Cutting a C₁₄H₈ hydrocarbon with two squares and two hexagons into fragments: lower bounds in the Hubbard model

The molecule is C₁₄H₈, with the SMILES C1=CC=C2C(=C1)C1=CC=C3C=CC3=C21. Its 14 carbons, numbered in that order, have one π orbital each, and the 17 bonds are 1–2–3–4–5–6, 7–8–…–14, 1–6, 4–14, 5–7, 7–14 and 10–13. The Hamiltonian is H = −t Σ hᵢⱼ + U Σ nᵢ↑nᵢ↓, where hᵢⱼ = Σσ (c†ᵢσ cⱼσ + h.c.) hops along a bond. Here t = 1 and U = 2, so energies are in units of t.

We bound E₀, the lowest energy of this finite lattice model with 14 π electrons, using interacting pieces of at most six atoms.

Bounds are rounded outwards (lower ones down, upper ones up), unless marked “about”. Gaps and percentages come from the printed numbers.

From above, the best determinant found, which breaks spin symmetry with |n↑ − n↓| up to 0.55, gives −12.130 and a matrix-product state of bond dimension 200 gives E₀ ≤ −13.045, with a hopping energy of −18.0. For a lower bound, put xᵢ = nᵢ − 1 and qᵢ = xᵢ²/2. Since Σxᵢ = 0, the on-site terms equal 2Σqᵢ. If H is cut into pieces, E₀ is at least the sum of their lowest eigenvalues, each taken over all electron numbers N and spins S (Anderson's bound).

Start with the stars (an atom and its neighbours). Each term is shared equally among those of the 14 pieces that contain it. Like pieces share a row.

piece | how many | N, S | energy ≥
−(1/2)(h₁₂ + h₂₃) + (2/3)(q₁ + q₂ + q₃) | 2 | 3, 1/2 | −1.0513
−(1/2)(h₁₆ + h₅₆) + (2/3)(q₁ + q₆) + (1/2)q₅ | 6 | 3, 1/2 | −1.0743
−(1/2)(h₃₄ + h₄₅ + h₄,₁₄) + (2/3)q₃ + (1/2)(q₄ + q₅ + q₁₄) | 4 | 4, 1 | −1.4061
−(1/2)(h₄,₁₄ + h₇,₁₄ + h₁₃,₁₄) + (1/2)(q₄ + q₇ + q₁₃ + q₁₄) | 1 | 4, 1 | −1.4242
−(1/2)(h₉,₁₀ + h₁₀,₁₁ + h₁₀,₁₃) + (2/3)(q₉ + q₁₁) + (1/2)(q₁₀ + q₁₃) | 1 | 4, 1 | −1.3877

So E₀ ≥ −2×1.0513 − 6×1.0743 − 4×1.4061 − 1.4242 − 1.3877 = −16.9847. The pieces' ground states disagree: ⟨h₃₄⟩ is 1.09 in {3, 4, 5, 14} but 1.41 in {2, 3, 4} (the trial state has 1.24), and ⟨q₄⟩ is 0.114 in {4, 7, 13, 14} but 0.220 in {3, 4, 5, 14} (the trial state has 0.189). Moving a little of a term to the piece where it contributes the higher energy raises the sum.

The next table tunes the shares, then adds a free-electron piece that spans the whole graph (its minimum is −Σ|one-electron levels|), and then lets overlapping pieces trade terms Sᵢ·Sⱼ, xᵢxⱼ and longer hops that cancel in the sum. A piece that lies inside a larger one is dropped.

pieces | how many | atoms in each | equal | tuned | free piece | trades | gap/hopping energy | seconds
bonds | 17 | 2 | −27.74 | −27.72 | −17.26 | −17.26 | 23% | 3.1
stars | 14 | 3–4 | −16.99 | −15.73 | −15.14 | −15.12 | 12% | 5.8
connected triples | 26 | 3 | −19.03 | −18.06 | −15.56 | −15.53 | 14% | 10
squares and hexagons | 4 | 4–6 | −16.41 | −15.77 | −14.80 | −14.64 | 8.9% | 5.4
connected sets of four | 41 | 4 | −18.84 | −15.02 | −14.74 | −14.31 | 7.0% | 42
bonds with all their neighbours | 14 | 4–6 | −16.81 | −14.71 | −14.48 | −13.67 | 3.5% | 47

For the bonds with all their neighbours, the three steps remove 56%, 6% and 22% of the equal shares' gap. The connected sets of four end above the squares and hexagons, although the latter have up to six atoms. Without the free piece, the tuned bonds do worse than simply dropping U, which gives about −19.04.

Here is a whole certificate on the bonds with all their neighbours, with the shares from the column “tuned” rounded. Two pieces are left with no terms. A piece's slack is its mean in the trial state less its bound.

piece | copies | N, S | energy ≥ | slack
−0.45h₁₂ − 0.6h₂₃ − 0.1h₃₄ + 0.4q₁ + 1.25q₂ + 0.7q₃ − 0.15q₄ | 1 | 4, 0 | −1.149 | 0.117
−0.05(h₁₂ + h₁₆) + 0.1(q₁ + q₂) + 0.05q₆ | 1 | 3, 1/2 | −0.098 | 0.019
−0.5h₁₂ − 0.6h₁₆ − 0.1h₅₆ + 1.25q₁ + 0.4q₂ − 0.15q₅ + 0.75q₆ | 1 | 4, 0 | −1.205 | 0.118
−0.35h₁₆ − 0.2h₄₅ − 0.55h₅₆ − 0.15h₅₇ + 0.25q₁ + 0.85q₅ + q₆ | 1 | tie, 4 to 6 electrons | −1.168 | 0.141
−0.4h₂₃ − 0.6h₃₄ − 0.15(h₄₅ + h₄,₁₄) + 0.25q₂ + 1.15q₃ + 0.8q₄ | 1 | tie, 4 to 6 electrons | −1.231 | 0.149
−0.1(h₃₄ + h₄,₁₄) − 0.2h₄₅ − 0.15(h₅₆ + h₅₇) + 0.05(q₃ + q₇) + 0.4q₄ + 0.5q₅ + 0.1q₆ | 1 | 6, 0 | −0.583 | 0.114
−0.2h₃₄ − 0.25(h₄₅ + h₇,₁₄) − 0.45h₄,₁₄ − 0.05h₅₇ − 0.35h₁₃,₁₄ + 0.1(q₃ + q₅ + q₇) + 0.85q₄ + 0.15q₁₃ + 1.15q₁₄ | 1 | 6, 0 | −1.256 | 0.200
−0.15(h₄₅ + h₇₈) − 0.2h₅₆ − 0.3h₅₇ − 0.1h₇,₁₄ + 0.05q₄ + 0.6q₅ + 0.1(q₆ + q₈) + 0.55q₇ | 1 | 6, 0 | −0.752 | 0.129
−0.05h₄₅ − 0.3(h₄,₁₄ + h₇₈) − 0.25h₅₇ − 0.55h₇,₁₄ − 0.35h₁₃,₁₄ + 0.05q₄ + 0.1q₅ + 0.9q₇ + 0.2q₈ + 0.15q₁₃ + 1.15q₁₄ | 1 | 6, 0 | −1.509 | 0.231
−0.1(h₅₇ + h₇,₁₄) − 0.4h₇₈ − 0.2h₈₉ + 0.6q₇ + 0.75q₈ + 0.15q₉ | 1 | tie, 4 to 6 electrons | −0.728 | 0.093
−0.15h₇₈ − 0.8h₈₉ − 0.7h₉,₁₀ − 0.2q₇ + 0.95q₈ + 2.1q₉ + 0.5q₁₀ | 1 | 4, 0 | −1.612 | 0.203
−0.3(h₉,₁₀ + h₁₃,₁₄) − (h₁₀,₁₁ + h₁₀,₁₃ + h₁₁,₁₂ + h₁₂,₁₃) − 0.25q₉ + 1.5q₁₀ + 2(q₁₁ + q₁₂) + 1.7q₁₃ − 0.3q₁₄ | 1 | 6, 0 | −3.468 | 0.201

So E₀ ≥ −1.149 − 0.098 − 1.205 − 1.168 − 1.231 − 0.583 − 1.256 − 0.752 − 1.509 − 0.728 − 1.612 − 3.468 = −14.759. The slacks add up to 1.715, which is this certificate's gap up to rounding, and 13% of that lies in the piece on {4, 5, 7, 8, 13, 14}. The best entry in the table of all the cuts gives −13.67 ≤ E₀ ≤ −13.045.